An electron in a layer with a Coulomb-like wall potential and an electric field: local-energy bounds

In effective atomic units, H = −½ d²/dz² − 1/z − 10z acts in the 1D continuum region 0 < z < 1, with ψ = 0 on both walls. The electric force is 10, towards the right wall. Bound E, the lowest level, from both sides.

Bounds, including intermediate ones, are rounded outwards (lower ones down, upper ones up). Gaps and shortfalls come from the printed numbers.

The term −10z is at least −10. Removing the wall at z = 1 lowers every level, to the Coulomb level n = 1, so E ≥ −1²/(2·1²) − 10 = −10.50. A share 0.32 of the kinetic energy holds −1/z above its level n = 1, −0.5/0.32. The other 0.68 sees the empty cavity, whose lowest level exceeds 4.934, so E ≥ 0.68·4.934 − 0.5/0.32 − 10 ≥ −8.208. The tangent 1/z ≤ (3/32)/z² + 8/3 turns the empty cavity's Bessel order 1/2 into 1/4. That function's first positive zero exceeds 2.78, so E ≥ 2.78²/2 − 8/3 − 10 ≥ −8.803.

Put z = x and write ψ = f(x). On 0 < x < 1,
  Hf = [−x f″ − (2 + 20x²)f]/(2x).
The boundary conditions are f(0) = 0 and f(1) = 0. If f > 0 inside, E lies between the extremes of the local energy e = Hf/f (Barta). For e to stay finite, f needs f″(0) = −2f′(0) and f″(1) = 0.

For f = a₀ + a₁x + a₂x² + a₃x³ + a₄x⁴ that means a₀ = 0, a₁ + a₂ = 0, a₀ + a₁ + a₂ + a₃ + a₄ = 0 and a₂ + 3a₃ + 6a₄ = 0, so f = 3x − 3x² − x³ + x⁴ = x(1 − x)(3 − x²). Then e = (6 − 29x + 10x³)/(3 − x²), which is least at x = 1 and greatest at x = 0, so −6.5 ≤ E ≤ 2.

Degree 5 allows:
  f = x(1 − x)(1 + x² − x³) = x − x² + x³ − 2x⁴ + x⁵,
  f′ = 1 − 2x + 3x² − 8x³ + 5x⁴,
  f″ = −2 + 6x − 24x² + 20x³,
  2x·Hf = −4x² + 2x³ + 4x⁴ − 22x⁵ + 40x⁶ − 20x⁷,
  e = (−2 − x + x² − 10x³ + 10x⁴)/(1 + x² − x³).
Expand both polynomials in x^j(1 − x)^(4 − j):
j | numerator | denominator | ratio
0 | −2 | 1 | −2.00
1 | −9 | 4 | −2.25
2 | −14 | 7 | −2.00
3 | −19 | 5 | −3.80
4 | −2 | 1 | −2.00
The denominators are positive, so f has no other zero and e is a weighted mean of the ratios. Rows 3 and 0 prove −3.80 ≤ E ≤ −2.00. Subdivision sharpens that to −2.85 ≤ E ≤ −1.99, with e least near x = 0.75.

Degree 8 does better:
  f = x(1 − x)(17 + 20x² − 18x³ + 6x⁴ − 14x⁵ + 7x⁶) = 17x − 17x² + 20x³ − 38x⁴ + 24x⁵ − 20x⁶ + 21x⁷ − 7x⁸,
  f′ = 17 − 34x + 60x² − 152x³ + 120x⁴ − 120x⁵ + 147x⁶ − 56x⁷,
  f″ = −34 + 120x − 456x² + 480x³ − 600x⁴ + 882x⁵ − 392x⁶,
  2x·Hf = −86x² + 76x³ − 64x⁴ + 152x⁵ − 82x⁶ − 130x⁷ + 414x⁸ − 420x⁹ + 140x¹⁰,
  e = (−43 − 5x − 37x² + 39x³ − 2x⁴ − 67x⁵ + 140x⁶ − 70x⁷)/(17 + 20x² − 18x³ + 6x⁴ − 14x⁵ + 7x⁶).
Expand both polynomials in x^j(1 − x)^(7 − j):
j | numerator | denominator | ratio
0 | −43 | 17 | −2.529
1 | −306 | 119 | −2.571
2 | −970 | 377 | −2.573
3 | −1726 | 677 | −2.549
4 | −1821 | 729 | −2.498
5 | −1187 | 453 | −2.620
6 | −360 | 144 | −2.500
7 | −45 | 18 | −2.500
Rows 5 and 4, rounded outwards, prove −2.621 ≤ E ≤ −2.497. Subdivision sharpens that to −2.559 ≤ E ≤ −2.500, with e least near x = 0.22.

The next level is Δ ≈ 14.2 higher. Polynomials fitted to flatten e about a numerical solution's energy, checked exactly, give:
degree | lower | upper | gap/Δ | seconds
6 | −2.83 | −2.25 | 0.041 | 0.007
8 | −2.555 | −2.543 | 8.5e-4 | 0.01
10 | −2.54889 | −2.54789 | 7.0e-5 | 0.02
12 | −2.548392 | −2.548370 | 1.5e-6 | 0.02
15 | −2.548380919 | −2.548380870 | 3.5e-9 | 0.03

At E ≈ −2.548 the eigenfunction's series begins x − x² + 1.18x³ − 2.29x⁴ + 1.53x⁵, and f/17 begins x − x² + 1.18x³ − 2.24x⁴ + 1.41x⁵. The printed f of degree 8 has ⟨z⟩ ≈ 0.5164, against 0.5162 for the eigenfunction (both uncertified). Its bounds are 0.0042 Δ apart, while its mean energy is only 1.9e-7 Δ above E (from unrounded values). The comparison bounds fall short of the best upper bound by 0.56 Δ (free atom), 0.40 Δ (shared kinetic energy) and 0.44 Δ (inverse-square tangent).

The lowest level of H + gz is concave in g, with slope ⟨z⟩. Local-energy bounds put it above −2.496785 at g = 0.1, above −2.600025 at g = −0.1 and below −2.548380 at g = 0. The two chords give 0.51595 ≤ ⟨z⟩ ≤ 0.51645.